Inner projections for two anyons with statistics parameter 1/3 in a trap, with inverse-quartic repulsion

Two anyons in a plane gain the phase exp(iπα), α = 1/3, on exchange, and their wavefunction vanishes at contact. They have H = ½(p₁² + p₂² + r₁² + r₂²) + V in oscillator units, with V = 30/r⁴ at distance r. E is the lowest level with relative angular momentum 2 + α and an unexcited centre of mass.

Bounds are rounded outwards (lower ones down, upper ones up). Gaps come from the printed numbers.

Write the state as f(r) times the free r^(7/3) exp(−r²/4). On f, H = 13/3 + K + V, and means ⟨…⟩ have the weight r^(17/3) exp(−r²/2). Here Krᵏ = k rᵏ − k(k + 14/3) rᵏ⁻², so Kr = −(17/3)/r + r and Kr² = −40/3 + 2r². Its levels are 0, 2, 4, … ⟨Krᵏ⟩ = 0 and ⟨r⟩ = μ = √2 Γ(23/6)/Γ(10/3) ≈ 2.487298 give ⟨r⁻¹⟩ = (3/17)μ, ⟨r²⟩ = 20/3, ⟨r³⟩ = (23/3)μ, ⟨r⁴⟩ = 520/9, ⟨r⁵⟩ = (667/9)μ, ⟨r⁶⟩ = 16640/27, ⟨r⁷⟩ = (23345/27)μ and ⟨r⁸⟩ = 632320/81.

Schwarz's inequality gives V ≥ |g⟩⟨g|/⟨g²/V⟩ for any g. Choosing g = (K − ε)f makes this weaker repulsion solvable: it lifts as many of K's levels above ε as the quadratic form G = ⟨fg⟩ + ⟨g²/V⟩ has negative directions. Try f = 1, with Kf = 0 and 1/V = r⁴/30:
⟨r⁴f²⟩ = ⟨r⁴⟩ = 520/9.
So G = (52/27)ε² − ε, negative from 0 to 0.519. Hence E − 13/3 ≥ 0.519.

At ε = 0.945, one level must be lifted:
f = 1 − r + 0.016r²
g ≈ 5.66667/r − 1.15833 − 0.055r + 0.01688r² (used unrounded)
⟨fg⟩ ≈ ⟨5.666667/r − 6.825 + 1.194r + 0.05334667r² − 0.01776r³ + 0.00027008r⁴⟩ ≈ −1.3353
⟨g²/V⟩ ≈ ⟨1.07037r² − 0.4375926r³ + 0.02394676r⁴ + 0.01062411r⁵ − 0.001202678r⁶ − 0.00006189333r⁷ + 9.497813×10⁻⁶r⁸⟩ ≈ 1.3331.
G ≈ −0.0022 < 0, so E − 13/3 ≥ 0.945. Bazley's projection on 1, 2, 4, 8 and 16 of K's eigenfunctions gives 0.519, 0.824, 0.9405, 0.94978 and 0.95001.

Building f from the first n of 1, r, r², …, with Rayleigh–Ritz in the same, encloses E − 13/3. Gaps are relative to V's shift of this level, about 0.950.
n | lower | upper | gap | time
2 | 0.944 | 0.970 | 2.7% | 8 ms
3 | 0.945 | 0.961 | 1.7% | 10 ms
4 | 0.9469 | 0.9525 | 0.59% | 10 ms
6 | 0.94982 | 0.95037 | 0.058% | 20 ms
8 | 0.95017 | 0.95028 | 0.012% | 30 ms
12 | 0.9501984 | 0.9502056 | 0.00076% | 60 ms
16 | 0.95020179 | 0.95020233 | 5.7×10⁻⁵% | 0.11 s
24 | 0.9502021963 | 0.9502022056 | 9.8×10⁻⁷% | 0.24 s
So 5.2835355296 ≤ E ≤ 5.2835355390.